Band bottom of a hexagonal array of quantum dots with plane group p6

A particle in the infinite continuum has H = −∇²/(4π²) + V. The cell is spanned by two unit vectors 120° apart. With centres in fractional coordinates, V = −1.5 in discs of radius 0.12 centred at (7/60, 2/3), (1/3, 0.45), (0.45, 7/60), (0.55, 53/60), (2/3, 0.55) and (53/60, 1/3); and V = 0 elsewhere. Bound its least energy E₀.

Bounds are rounded outwards (lower ones down, upper ones up), and each term in a sum's upper bound is rounded up. Percentage widths come from the printed numbers.

The discs fill f = 6×π×0.12²/(√3/2) ≈ 0.3134245 of the cell. So ⟨V⟩ ≈ −0.470137, its variance is σ² ≈ 0.48418, and −1.5 ≤ E₀ ≤ −0.4701. Wave vectors are listed in the reciprocal basis, so exp(2πi G·r) is periodic for integers G = (h, j), and |G|² = (4/3)[h² + hj + j²]. The ground state is periodic, and every wave but the constant has kinetic energy t = |G|² ≥ 4/3. Temple's bound is ⟨V⟩ − σ²/(4/3 − 1.5 − ⟨V⟩) ≥ −2.07, no better than min V. Capping all those t at 4/3 lowers H to 4/3 + V minus 4/3 times the projector on the constant. So E is a lower bound if 4/3 + V − E is positive, with harmonic mean at least 4/3. At E = −0.8795 that mean is 1/(0.3134245/(4/3 − 0.6205) + 0.6865755/(4/3 + 0.8795)) ≈ 1.33341.

The Fourier coefficients are V(G) = V f F S, where F = 2J₁(x)/x at x = 2π|G| × radius, and S is the mean of exp(−2πi G·r) over the centres. Let w sum |V(G)|² over a set of equivalent G, so that by Parseval the w total σ². Off the constant, H ≥ t − 1.5, so by the Schur complement any E below −1/6 with Σ w/(t − 1.5 − E) ≤ ⟨V⟩ − E is a lower bound. Try E = −0.6441, with F and w calculated from unrounded values:

G | count | t | x | F | S | w | w/(t − 0.8559) ≤
(1, 0) | 6 | 4/3 | 0.87 | 0.908 | −0.236 | 0.06091 | 0.12758
(1, 1) | 6 | 4 | 1.51 | 0.741 | −0.166 | 0.02007 | 0.00639
(2, 0) | 6 | 16/3 | 1.74 | 0.666 | 0.138 | 0.01118 | 0.00250
(1, 2) | 6 | 28/3 | 2.30 | 0.468 | −0.418 | 0.05074 | 0.00599
(2, 1) | 6 | 28/3 | 2.30 | 0.468 | 0.849 | 0.2095 | 0.02472
(3, 0) | 6 | 12 | 2.61 | 0.358 | −0.059 | 0.000582 | 0.00006
(2, 2) | 6 | 16 | 3.02 | 0.221 | −0.386 | 0.00964 | 0.00064
(1, 3) | 6 | 52/3 | 3.14 | 0.182 | 0.215 | 0.00203 | 0.00013
(3, 1) | 6 | 52/3 | 3.14 | 0.182 | −0.312 | 0.00426 | 0.00026

The remaining 0.11527, or 24% of σ², has t ≥ 64/3 and adds at most 0.00563. The total, 0.17390, is under ⟨V⟩ − E ≥ 0.17396, so E₀ ≥ −0.6441, which beats −0.8795.

In real space, cut out a disc of radius 0.148 around each dot, with a free (Neumann) wall, which can only lower the energy. These don't overlap, and H ≥ 0 between them. At E = −1.0023 the radial solution J₀(qr) has q ≈ 4.4327, no node, and u′/u ≈ −1.2227 at r = 0.12. The outer solution, with decay rate 6.2904 and no slope at the wall, has the lower value −1.2232 there. Joined, they make a positive u with Hu ≥ Eu, so E₀ ≥ −1.0023, which is no better than −0.6441.

Now keep all waves below t = Λ, and write [g] for a function's matrix in them. Schur's bound subtracts ([V²] − [V]²)/(Λ − 1.5 − E) from [V]. Capping the kinetic energy at Λ replaces [V] by [1/(Λ + V − E)]⁻¹ − Λ + E, since a positive g is at least [1/g]⁻¹. Either way, E is a lower bound if t plus that matrix has no eigenvalue below E.

waves | Λ | Ritz (upper) | Schur | capped | width/(⟨V⟩ − E₀) | time
1 | 4/3 | −0.47 | −1.04 | −0.88 | 511% | 4 ms
7 | 4 | −0.50 | −0.67 | −0.64 | 175% | 6 ms
19 | 28/3 | −0.514 | −0.569 | −0.565 | 64% | 4 ms
73 | 28 | −0.5490 | −0.5539 | −0.5538 | 6.0% | 13 ms
199 | 76 | −0.55014 | −0.55114 | −0.55113 | 1.2% | 65 ms
595 | 676/3 | −0.55035 | −0.55058 | −0.55058 | 0.29% | 0.7 s

So −0.55058 ≤ E₀ ≤ −0.55035. The table's percentages take ⟨V⟩ − E₀ as 0.080213. From 73 waves on, the width falls about as Λ^−1.5. The Ritz state has kinetic energy 0.077, and 42% of its weight in the discs, which fill 31%.

Second-order perturbation theory has Σw/t ≈ 0.04568 + 0.00502 + 0.00210 + 0.00544 + 0.02245 + 0.00005 + 0.00060 + 0.00012 + 0.00025, plus at most 0.00541. Its energy, in [−0.5573, −0.5518], is provably too low.

At other strengths:

V scaled by | ⟨V⟩ | capped, one wave | E₀ from 199 waves
−1 | 0.4701 | 0.2418 | [0.38699, 0.38765]
0.25 | −0.1175 | −0.1424 | [−0.12274, −0.12267]
1 | −0.4701 | −0.8795 | [−0.55113, −0.55014]
4 | −1.8805 | −5.1533 | [−3.006, −2.988]